A Schur complement for atoms coupled to cavities on an open chain of four sites

The bonds ⟨ij⟩ are 1–2, 2–3, 3–4. N bosonic excitations hop by −Σ t(bᵢ†bⱼ + bⱼ†bᵢ). On sites 1 and 4 a two-level atom holds at most one, at energy δ, and elsewhere a cavity holds any number, at energy 0. Enclose the lowest eigenvalue E₀ for
  (a) N = 3; t = 2; δ = −3
  (b) N = 3; t = 1; δ = 4
  (c) N = 3; t = 1; δ = −8

Bounds, including intermediate ones, are rounded outwards (lower ones down, upper ones up). Percentages come from the rounded numbers as printed.

(a) Use the symmetric wavefunction ψ of the N positions, labelled by the sites' occupations. A hop from a site with n bosons then carries a factor n. No off-diagonal element is positive, so by Perron–Frobenius some ground state is nonnegative and has every symmetry. Up to the site permutation (1 4)(2 3), the amplitudes (with their weights) are ψ₁ on 1200 (6), ψ₂ on 1110 (12), ψ₃ on 1101 (12), ψ₄ on 1020 (6), ψ₅ on 0300 (2), ψ₆ on 0210 (6). The weight w counts the configurations that share an amplitude, times N!/Π nᵢ!. H is symmetric for the squared norm Σ wψ², and ⟨H⟩ = Σ wψ(Hψ)/Σ wψ². On the amplitudes, H acts as
  (Hψ)₁ = −3ψ₁ − 4ψ₂ − 2ψ₅
  (Hψ)₂ = −2ψ₁ − 3ψ₂ − 2ψ₃ − 2ψ₄ − 2ψ₆
  (Hψ)₃ = −2ψ₂ − 8ψ₃ − 2ψ₄
  (Hψ)₄ = −4ψ₂ − 4ψ₃ − 3ψ₄ − 2ψ₆
  (Hψ)₅ = −6ψ₁ − 6ψ₆
  (Hψ)₆ = −4ψ₂ − 2ψ₄ − 2ψ₅ − 4ψ₆

Single out ψ₃, which has the lowest diagonal entry. Call its index a, and write Hₐₖ for the coefficient of ψₖ in (Hψ)ₐ. The block Q of the other amplitudes has no positive off-diagonal element. So for any positive vector u, it exceeds the diagonal matrix of the ratios dₖ = (Qu)ₖ/uₖ by a sum of squares. Eliminating those amplitudes then proves H ≥ E, if E is below every dₖ and Σₖ HₐₖHₖₐ/(dₖ − E) ≤ Hₐₐ − E. With u = (5, 7, 9, 7, 8) the ratios are −57/5, −65/7, −71/9, −78/7, −23/2, and E = −11.73 passes:
  4/(−65/7 + 11.73) + 8/(−71/9 + 11.73) ≤ 3.7193 ≤ −8 + 11.73 = 3.73.

For an upper bound, ψ = (5, 8, 10, 10, 7, 9) has Hψ = (−61, −92, −116, −120, −84, −102) and ⟨H⟩ = (−1830 − 8832 − 13920 − 7200 − 1176 − 5508)/(150 + 768 + 1200 + 600 + 98 + 486) ≤ −11.6493. Second-order perturbation theory, Hₐₐ − Σₖ HₐₖHₖₐ/(Hₖₖ − Hₐₐ), gives −8 − 4/5 − 8/5 = −10.4, provably too high.

Hence −11.73 ≤ E₀ ≤ −11.6493, a gap of 1.4% of the trial energy's depth below the best unsymmetrized configuration (at −6). Numerically (uncertified) E₀ ≈ −11.6550, so the lower bound has 93% of the slack.

(b) Now
  (Hψ)₁ = 4ψ₁ − 2ψ₂ − ψ₅
  (Hψ)₂ = −ψ₁ + 4ψ₂ − ψ₃ − ψ₄ − ψ₆
  (Hψ)₃ = −ψ₂ + 7ψ₃ − ψ₄
  (Hψ)₄ = −2ψ₂ − 2ψ₃ + 4ψ₄ − ψ₆
  (Hψ)₅ = −3ψ₁ − 3ψ₆
  (Hψ)₆ = −2ψ₂ − ψ₄ − ψ₅ − 2ψ₆

Single out ψ₆. With u = (1, …, 1) the ratios are 1, 1, 5, 0, −3, and E = −4.56 passes:
  2/(1 + 4.56) + 1/(0 + 4.56) + 3/(−3 + 4.56) ≤ 2.5021 ≤ −2 + 4.56 = 2.56.

With u = (2, 2, 1, 2, 9) the ratios are −5/2, 3/2, 3, 1, −2/3, and E = −3.63 passes:
  2/(3/2 + 3.63) + 1/(1 + 3.63) + 3/(−2/3 + 3.63) ≤ 1.6183 ≤ −2 + 3.63 = 1.63.

For an upper bound, ψ = (4, 4, 1, 4, 21, 21) has Hψ = (−13, −14, −1, −15, −75, −75) and ⟨H⟩ = (−312 − 672 − 12 − 360 − 3150 − 9450)/(96 + 192 + 12 + 96 + 882 + 2646) = −1163/327 ≤ −3.5565. Second-order perturbation theory gives −2 − 1/3 − 1/6 − 3/2 = −4, provably too low.

Hence −3.63 ≤ E₀ ≤ −3.5565, a gap of 2.1% of the trial energy's depth below the best unsymmetrized configuration (at 0). Numerically E₀ ≈ −3.5590, so the lower bound has 97% of the slack.

(c) Now
  (Hψ)₁ = −8ψ₁ − 2ψ₂ − ψ₅
  (Hψ)₂ = −ψ₁ − 8ψ₂ − ψ₃ − ψ₄ − ψ₆
  (Hψ)₃ = −ψ₂ − 17ψ₃ − ψ₄
  (Hψ)₄ = −2ψ₂ − 2ψ₃ − 8ψ₄ − ψ₆
  (Hψ)₅ = −3ψ₁ − 3ψ₆
  (Hψ)₆ = −2ψ₂ − ψ₄ − ψ₅ − 2ψ₆

Single out ψ₃. With u = (1, …, 1) the ratios are −11, −11, −11, −6, −6, and E = −17.47 passes:
  1/(−11 + 17.47) + 2/(−11 + 17.47) ≤ 0.4637 ≤ −17 + 17.47 = 0.47.

With u = (1, 2, 3, 1, 1) the ratios are −13, −21/2, −29/3, −6, −10, and E = −17.41 passes:
  1/(−21/2 + 17.41) + 2/(−29/3 + 17.41) ≤ 0.4031 ≤ −17 + 17.41 = 0.41.

For an upper bound, ψ = (1, 4, 27, 7, 0, 1) has Hψ = (−16, −68, −470, −119, −6, −17) and ⟨H⟩ = (−96 − 3264 − 152280 − 4998 − 102)/(6 + 192 + 8748 + 294 + 6) ≤ −17.3848. Second-order perturbation theory gives −17 − 1/9 − 2/9 ≈ −17.333, provably too high.

Hence −17.41 ≤ E₀ ≤ −17.3848, a gap of 1.8% of the trial energy's depth below the best unsymmetrized configuration (at −16). Numerically E₀ ≈ −17.3864, so the lower bound has 94% of the slack.